Bazley against Temple for masses 3, 1 and 200 and charges −1/2, −1 and 3

In the 3D continuum (ħ = 1), three particles with masses 3, 1 and 200 and charges −1/2, −1 and 3 have
H = p₁²/6 + p₂²/2 + p₃²/400 + 1/(2r₁₂) − 3/(2r₁₃) − 3/r₂₃.
E is the bottom of the spectrum at zero total momentum.

Final and intermediate bounds are rounded outwards (lower ones down, upper ones up), with the masses around a fixed centre rounded up. Gaps come from the printed bounds.

1. Bazley's projection. Since p₃² = (p₁ + p₂)² = p₁²/2 − p₂² + 2((1/2)p₁ + p₂)², the kinetic energy is at least that of masses 2.98 and 1.01 around a fixed centre. Without 1/(2r₁₂) the ground state is exp(−4.47r₁₃ − 3.03r₂₃), at −3.3525 − 4.545 = −7.8975, and the next level is 2.514375 higher. That alone gives E ≥ −7.898. The bare ground state has ⟨r₁₂⟩ = 3/8.94 + 3/6.06 − (3·4.47² + 7·4.47·3.03 + 3·3.03²)/(2·(15/2)³) ≤ 0.6146, so by Cauchy–Schwarz 1/(2r₁₂) is at least (1/2)/0.6146 times its projector. That lifts this one state and leaves the next level where it is.
E ≥ −7.8975 + min((1/2)/0.6146, 2.514375) ≥ −7.084. It also shows that H's second level is at least −5.384.

2. Unscreened exponents. For ψ = exp(−4.43r₁₃ − 2.99r₂₃),
Hψ/ψ = −1874947/240000 − 71/(60000r₁₃) + 0.00495/r₂₃ + 1/(2r₁₂) − 0.0662285·cos θ, with θ the angle at 3.
1/r₁₃ has mean and standard deviation 4.43, and 1/r₂₃ has 2.99; cos θ has mean 0 and variance 1/3. These are independent. Particle 2's cloud has the potential 1/r − (2.99 + 1/r)e^(−5.98r), and ⟨1/r₁₂²⟩ = ∫k dk/((1 + k²/78.4996)(1 + k²/35.7604))².
⟨1/r₁₂⟩ = 4.43·2.99·(4.43² + 3·4.43·2.99 + 2.99²)/7.42³ ≈ 2.214610
⟨1/r₁₂²⟩ = 2·13.2457²·28.565/10.6848² − 8·13.2457⁴·ln(4.43/2.99)/10.6848³ ≈ 8.433523, so Var(1/r₁₂) ≈ 3.5290
⟨1/(r₁₂r₁₃)⟩ = 4.43²·2.99·10.41/7.42² ≈ 11.09485, so their covariance is about 1.2841
⟨1/(r₁₂r₂₃)⟩ = 2.99²·4.43·11.85/7.42² ≈ 8.524259, so their covariance is about 1.9026
⟨cos θ/r₁₂⟩ = 13.2457²/7.42³ ≈ 0.42948
H's mean is −1874947/240000 − (71/60000)·4.43 + 0.00495·2.99 + (1/2)·2.214610, between −6.696 and −6.695, so E ≤ −6.695. Its variance, about ((71/60000)·4.43)² + (0.00495·2.99)² + 0.0662285²/3 + (1/4)·3.5290 − (71/60000)·1.2841 + 0.00495·1.9026 − 0.0662285·0.42948, is at most 0.8635.
Temple's inequality, mean − variance/(second level − mean), gives E ≥ −6.696 − 0.8635/(6.695 − 5.384) ≥ −7.355.

3. Screened exponents. For ψ = exp(−4.2r₁₃ − 2.7r₂₃),
Hψ/ψ = −6.647325 − 0.079/r₁₃ − 0.2865/r₂₃ + 1/(2r₁₂) − 0.0567·cos θ.
1/r₁₃ has mean and standard deviation 4.2, and 1/r₂₃ has 2.7.
⟨1/r₁₂⟩ = 4.2·2.7·(4.2² + 3·4.2·2.7 + 2.7²)/6.9³ ≈ 2.03493
⟨1/r₁₂²⟩ = 2·11.34²·24.93/10.35² − 8·11.34⁴·ln(4.2/2.7)/10.35³ ≈ 7.13418, so Var(1/r₁₂) ≈ 2.9932
⟨1/(r₁₂r₁₃)⟩ = 4.2²·2.7·9.6/6.9² ≈ 9.60363, so their covariance is about 1.0569
⟨1/(r₁₂r₂₃)⟩ = 2.7²·4.2·11.1/6.9² ≈ 7.13841, so their covariance is about 1.6441
⟨cos θ/r₁₂⟩ = 11.34²/6.9³ ≈ 0.39145
H's mean is −6.647325 − 0.079·4.2 − 0.2865·2.7 + (1/2)·2.03493, between −6.736 and −6.735, so E ≤ −6.735. Its variance, about (0.079·4.2)² + (0.2865·2.7)² + 0.0567²/3 + (1/4)·2.9932 − 0.079·1.0569 − 0.2865·1.6441 − 0.0567·0.39145, is at most 0.8812.
Temple's inequality gives E ≥ −6.736 − 0.8812/(6.735 − 5.384) ≥ −7.389.

4. Retuned exponents, aimed at Temple's bound. For ψ = exp(−4.3r₁₃ − 2.86r₂₃),
Hψ/ψ = −10857211/1500000 − 271/(6000r₁₃) − 0.1257/r₂₃ + 1/(2r₁₂) − 0.06149·cos θ.
1/r₁₃ has mean and standard deviation 4.3, and 1/r₂₃ has 2.86.
⟨1/r₁₂⟩ = 4.3·2.86·(4.3² + 3·4.3·2.86 + 2.86²)/7.16³ ≈ 2.12963
⟨1/r₁₂²⟩ = 2·12.298²·26.6696/10.3104² − 8·12.298⁴·ln(4.3/2.86)/10.3104³ ≈ 7.80303, so Var(1/r₁₂) ≈ 3.2677
⟨1/(r₁₂r₁₃)⟩ = 4.3²·2.86·10.02/7.16² ≈ 10.3358, so their covariance is about 1.1784
⟨1/(r₁₂r₂₃)⟩ = 2.86²·4.3·11.46/7.16² ≈ 7.86247, so their covariance is about 1.7717
⟨cos θ/r₁₂⟩ = 12.298²/7.16³ ≈ 0.41203
H's mean is −10857211/1500000 − (271/6000)·4.3 − 0.1257·2.86 + (1/2)·2.12963, between −6.728 and −6.727, so E ≤ −6.727. Its variance, about ((271/6000)·4.3)² + (0.1257·2.86)² + 0.06149²/3 + (1/4)·3.2677 − (271/6000)·1.1784 − 0.1257·1.7717 − 0.06149·0.41203, is at most 0.6839.
Temple's inequality gives E ≥ −6.728 − 0.6839/(6.727 − 5.384) ≥ −7.238.

Result: −7.084 ≤ E ≤ −6.735. Relative to the trial state's total binding, 6.735, the gaps are 17.3% (no repulsion), 5.2% (Bazley), 9.2% (Temple, unscreened exponents), 9.7% (Temple, screened exponents) and 7.5% (Temple, retuned exponents). A large basis gives −6.756 (uncertified), 0.328 above the lower bound and 0.021 below the upper. By Eckart's inequality, the ground state's weight in exp(−4.2r₁₃ − 2.7r₂₃) is at least (6.735 − 5.384)/(7.084 − 5.384) ≥ 0.79.

Second case. Three particles with masses 3, 1 and 200 and charges −3/4, −1 and 3 have
H = p₁²/6 + p₂²/2 + p₃²/400 + 3/(4r₁₂) − 9/(4r₁₃) − 3/r₂₃.

1. Bazley's projection. Since p₃² = (p₁ + p₂)² = p₁²/2 − p₂² + 2((1/2)p₁ + p₂)², the kinetic energy is at least that of masses 2.98 and 1.01 around a fixed centre. Without 3/(4r₁₂) the ground state is exp(−6.705r₁₃ − 3.03r₂₃), at −7.543125 − 4.545 = −12.088125, and the next level is 3.40875 higher. That alone gives E ≥ −12.089. The bare ground state has ⟨r₁₂⟩ = 3/13.41 + 3/6.06 − (3·6.705² + 7·6.705·3.03 + 3·3.03²)/(2·9.735³) ≤ 0.5537, so by Cauchy–Schwarz 3/(4r₁₂) is at least (3/4)/0.5537 times its projector.
E ≥ −12.088125 + min((3/4)/0.5537, 3.40875) ≥ −10.734. It also shows that H's second level is at least −8.680.

2. Unscreened exponents. For ψ = exp(−6.65r₁₃ − 2.99r₂₃),
Hψ/ψ = −71840239/6000000 − 1/(12000r₁₃) + 0.00495/r₂₃ + 3/(4r₁₂) − 0.0994175·cos θ, with θ the angle at 3.
1/r₁₃ has mean and standard deviation 6.65, and 1/r₂₃ has 2.99; cos θ has mean 0 and variance 1/3. These are independent. Particle 2's cloud has the potential 1/r − (2.99 + 1/r)e^(−5.98r), and ⟨1/r₁₂²⟩ = ∫k dk/((1 + k²/176.89)(1 + k²/35.7604))².
⟨1/r₁₂⟩ = 6.65·2.99·(6.65² + 3·6.65·2.99 + 2.99²)/9.64³ ≈ 2.50392
⟨1/r₁₂²⟩ = 2·19.8835²·53.1626/35.2824² − 8·19.8835⁴·ln(6.65/2.99)/35.2824³ ≈ 11.0107, so Var(1/r₁₂) ≈ 4.7411
⟨1/(r₁₂r₁₃)⟩ = 6.65²·2.99·12.63/9.64² ≈ 17.9706, so their covariance is about 1.3195
⟨1/(r₁₂r₂₃)⟩ = 2.99²·6.65·16.29/9.64² ≈ 10.4215, so their covariance is about 2.9348
⟨cos θ/r₁₂⟩ = 19.8835²/9.64³ ≈ 0.44132
H's mean is −71840239/6000000 − (1/12000)·6.65 + 0.00495·2.99 + (3/4)·2.50392, between −10.082 and −10.081, so E ≤ −10.081. Its variance, about ((1/12000)·6.65)² + (0.00495·2.99)² + 0.0994175²/3 + (9/16)·4.7411 − 0.000125·1.3195 + 0.007425·2.9348 − 0.14912625·0.44132, is at most 2.627.
Temple's inequality, mean − variance/(second level − mean), gives E ≥ −10.082 − 2.627/(10.081 − 8.680) ≥ −11.958.

3. Screened exponents. For ψ = exp(−6.5r₁₃ − 2.5r₂₃),
Hψ/ψ = −24691/2400 − 61/(1200r₁₃) − 0.4875/r₂₃ + 3/(4r₁₂) − 0.08125·cos θ.
1/r₁₃ has mean and standard deviation 6.5, and 1/r₂₃ has 2.5.
⟨1/r₁₂⟩ = 6.5·2.5·(6.5² + 3·6.5·2.5 + 2.5²)/9³ ≈ 2.167781
⟨1/r₁₂²⟩ = 2·16.25²·48.5/36² − 8·16.25⁴·ln(6.5/2.5)/36³ ≈ 8.339578, so Var(1/r₁₂) ≈ 3.6403
⟨1/(r₁₂r₁₃)⟩ = 6.5²·2.5·11.5/9² ≈ 14.99614, so their covariance is about 0.90556
⟨1/(r₁₂r₂₃)⟩ = 2.5²·6.5·15.5/9² ≈ 7.773920, so their covariance is about 2.3545
⟨cos θ/r₁₂⟩ = 16.25²/9³ ≈ 0.36223
H's mean is −24691/2400 − (61/1200)·6.5 − 0.4875·2.5 + (3/4)·2.167781, between −10.212 and −10.211, so E ≤ −10.211. Its variance, about ((61/1200)·6.5)² + (0.4875·2.5)² + 0.08125²/3 + (9/16)·3.6403 − 0.07625·0.90556 − 0.73125·2.3545 − 0.121875·0.36223, is at most 1.810.
Temple's inequality gives E ≥ −10.212 − 1.810/(10.211 − 8.680) ≥ −11.395.

4. Retuned exponents, aimed at Temple's bound. For ψ = exp(−6.6r₁₃ − 2.6r₂₃),
Hψ/ψ = −10.7658 − 0.017/r₁₃ − 0.387/r₂₃ + 3/(4r₁₂) − 0.0858·cos θ.
1/r₁₃ has mean and standard deviation 6.6, and 1/r₂₃ has 2.6.
⟨1/r₁₂⟩ = 6.6·2.6·(6.6² + 3·6.6·2.6 + 2.6²)/9.2³ ≈ 2.243373
⟨1/r₁₂²⟩ = 2·17.16²·50.32/36.8² − 8·17.16⁴·ln(6.6/2.6)/36.8³ ≈ 8.916549, so Var(1/r₁₂) ≈ 3.8838
⟨1/(r₁₂r₁₃)⟩ = 6.6²·2.6·11.8/9.2² ≈ 15.78947, so their covariance is about 0.98321
⟨1/(r₁₂r₂₃)⟩ = 2.6²·6.6·15.8/9.2² ≈ 8.328601, so their covariance is about 2.4958
⟨cos θ/r₁₂⟩ = 17.16²/9.2³ ≈ 0.37816
H's mean is −10.7658 − 0.017·6.6 − 0.387·2.6 + (3/4)·2.243373, between −10.202 and −10.201, so E ≤ −10.201. Its variance, about (0.017·6.6)² + (0.387·2.6)² + 0.0858²/3 + (9/16)·3.8838 − 0.0255·0.98321 − 0.5805·2.4958 − 0.1287·0.37816, is at most 1.690.
Temple's inequality gives E ≥ −10.202 − 1.690/(10.201 − 8.680) ≥ −11.314.

Result: −10.734 ≤ E ≤ −10.211. Relative to the trial state's total binding, 10.211, the gaps are 18.4% (no repulsion), 5.1% (Bazley), 17.1% (Temple, unscreened exponents), 11.6% (Temple, screened exponents) and 10.8% (Temple, retuned exponents). A large basis gives −10.238 (uncertified). By Eckart's inequality, the ground state's weight in exp(−6.5r₁₃ − 2.5r₂₃) is at least (10.211 − 8.680)/(10.734 − 8.680) ≥ 0.74.